Which solvable potential comes closest to a sum of two powers?

In the continuum in three dimensions, H = −∇² + V(r) (ħ = 1, mass ½), with V(r) = r² − 15/r^(3/2). With n radial nodes, bound the levels (n = 0, ℓ = 3), (n = 2, ℓ = 1), (n = 0, ℓ = 4) and (n = 2, ℓ = 3) by pointwise comparison with solvable potentials. Errors, in brackets, are relative to the kinetic energy.

Bounds are rounded outwards (lower ones down, upper ones up). Errors and the gap come from the printed numbers.

Let U be V plus the centrifugal term. If U − W ≥ c everywhere, min–max puts each level above c plus W's level, and U − W ≤ c puts it below. Each c is proved in interval arithmetic, for rounded parameters. Only some of the forms tried are listed. On each side the last is the best, leaving aside any that barely improves on a simpler one. Errors are measured from the middle of the node count's interval.

For n = 0, ℓ = 3, U = r² − 15/r^(3/2) + 12/r², and a validated node count gives 1.131 < E < 1.132, with a kinetic energy near 10.9.
- The Kratzer form, W = s(s − 1)/r² − b/r, has the level −b²/(2n + 2s)². With s = 3.51 and b = 19.4: W = 8.8101/r² − 19.4/r and U − W ≥ 8.379, tightest at r ≈ 1.3. Adding −(19.4/7.02)² ≈ −7.637 gives E ≥ 0.74 (3.6%).
- The Pöschl–Teller form, W = α²s(s − 1)/sinh²(αr) − α²b(b + 1) sech²(αr), has the level −α²(b − s − 2n)² if b > s + 2n. With α = 0.52, s = 2.27 and b = 7.05: W = 0.77953616/sinh²(0.52r) − 15.345876 sech²(0.52r) and U − W ≥ 7.142, tightest at r ≈ 0.81 and 1.7. Adding −(0.52·4.78)² ≈ −6.178 gives E ≥ 0.96 (1.6%).
- The oscillator form, W = s(s − 1)/r² + b²r², has the level b(4n + 2s + 1). With s = 4 and b = 1.83: W = 12/r² + 3.3489r² and U − W ≤ −13.41, tightest at r ≈ 1.6. Adding 1.83·9 ≈ 16.47 gives E ≤ 3.1 (18%).
- The trigonometric Rosen–Morse form, W = s(s − 1)α²/sin²(αr) − bα cot(αr), has the level −b²/(2n + 2s)² + α²(n + s)² inside a wall at π/α. With α = 0.54, s = 4 and b = 20.6: W = 3.4992/sin²(0.54r) − 11.124 cot(0.54r) and U − W ≤ 3.452, tightest at r ≈ 1.2 and 3.3. Adding 2.16² − (20.6/8)² ≈ −1.965 gives E ≤ 1.49 (3.3%).
- From above, the search found no gain from moving s away from 4 in the oscillator form.
The gap is 4.9%. This is how far the two best curves lie from U:
r | 0.59 | 0.91 | 1.3 | 1.8 | 2.3
probability inside r | 2% | 15% | 48% | 84% | 98%
Pöschl–Teller, below | 0.541 | 0.029 | 0.084 | 0.013 | 0.483
trigonometric Rosen–Morse, above | 3.667 | 0.343 | 0.020 | 0.257 | 0.305

For n = 2, ℓ = 1, U = r² − 15/r^(3/2) + 2/r², and a validated node count gives −3.95 < E < −3.94, with a kinetic energy near 23.1.
- Pöschl–Teller, with α = 4.2, s = 0.73 and b = 4.86: W = −3.476844/sinh²(4.2r) − 502.380144 sech²(4.2r) and U − W ≥ −15.43, tightest at r ≈ 0.039 and 0.71. Adding −(4.2·0.13)² ≈ −0.30 gives E ≥ −15.8 (51%).
- Kratzer, with s = 1.01 and b = 29.3: W = 0.0101/r² − 29.3/r and U − W ≥ 13.84, tightest at r ≈ 0.076 and 2.0. Adding −(29.3/6.02)² ≈ −23.69 gives E ≥ −9.9 (26%).
- The Eckart form, W = s(s − 1)α²/sinh²(αr) − bα coth(αr), has the level −b²/(2n + 2s)² − α²(n + s)² if b > 2α(n + s)². With α = 1.1, s = 1.21 and b = 34.2: W = 0.307461/sinh²(1.1r) − 37.62 coth(1.1r) and U − W ≥ 34.68, tightest at r ≈ 1.1. Adding −(34.2/6.42)² − 3.531² ≈ −40.85 gives E ≥ −6.2 (9.8%).
- Oscillator, with s = 2 and b = 1.3: W = 2/r² + 1.69r² and U − W ≤ −7.93, tightest at r ≈ 2.2. Adding 1.3·13 ≈ 16.90 gives E ≤ 9.0 (56%).
- Trigonometric Rosen–Morse, with α = 0.55, s = 2 and b = 21.5: W = 0.605/sin²(0.55r) − 11.825 cot(0.55r) and U − W ≤ 5.1, tightest at r ≈ 1.1. Adding 2.2² − (21.5/8)² ≈ −2.38 gives E ≤ 2.8 (29%).

For n = 0, ℓ = 4, U = r² − 15/r^(3/2) + 20/r², and a validated node count gives 5.3096 < E < 5.3097, with a kinetic energy near 8.80.
- Pseudoharmonic, with s = 2.97 and b = 1: W = 5.8509/r² + r² and U − W ≥ −1.885, tightest at r ≈ 1.6. Adding 1·6.94 ≈ 6.940 gives E ≥ 5.05 (3.0%).
- Pöschl–Teller, with α = 0.23, s = 3.49 and b = 24.2: W = 0.45970629/sinh²(0.23r) − 32.260536 sech²(0.23r) and U − W ≥ 27.9524, tightest at r ≈ 1.3 and 2.2. Adding −(0.23·20.71)² ≈ −22.6890 gives E ≥ 5.263 (0.53%).
- Oscillator, with s = 5 and b = 1.46: W = 20/r² + 2.1316r² and U − W ≤ −9.809, tightest at r ≈ 1.9. Adding 1.46·11 ≈ 16.060 gives E ≤ 6.26 (11%).
- Trigonometric Rosen–Morse, with α = 0.55, s = 5 and b = 19.1: W = 6.05/sin²(0.55r) − 10.505 cot(0.55r) and U − W ≤ 1.4654, tightest at r ≈ 1.5 and 2.7. Adding 2.75² − (19.1/10)² ≈ 3.9144 gives E ≤ 5.380 (0.80%).

For n = 2, ℓ = 3, U = r² − 15/r^(3/2) + 12/r², and a validated node count gives 10.490 < E < 10.491, with a kinetic energy near 12.4.
- Pseudoharmonic, with s = 1.51 and b = 1: W = 0.7701/r² + r² and U − W ≥ −3.78, tightest at r ≈ 1.0. Adding 1·12.02 ≈ 12.02 gives E ≥ 8.2 (18%).
- Pöschl–Teller, with α = 0.25, s = 2.2 and b = 23.3: W = 0.165/sinh²(0.25r) − 35.386875 sech²(0.25r) and U − W ≥ 28.313, tightest at r ≈ 0.74 and 3.0. Adding −(0.25·17.1)² ≈ −18.276 gives E ≥ 10.03 (3.7%).
- Oscillator, with s = 4 and b = 1.16: W = 12/r² + 1.3456r² and U − W ≤ −5.9, tightest at r ≈ 2.7. Adding 1.16·17 ≈ 19.72 gives E ≤ 13.9 (27%).
- Trigonometric Rosen–Morse, with α = 0.54, s = 4 and b = 20.6: W = 3.4992/sin²(0.54r) − 11.124 cot(0.54r) and U − W ≤ 3.452, tightest at r ≈ 1.2 and 3.3. Adding 3.24² − (20.6/12)² ≈ 7.551 gives E ≤ 11.01 (4.2%).

By these comparisons, the step from (n = 2, ℓ = 1) up to (n = 0, ℓ = 3) is between −1.9 and 7.7, which leaves their order open.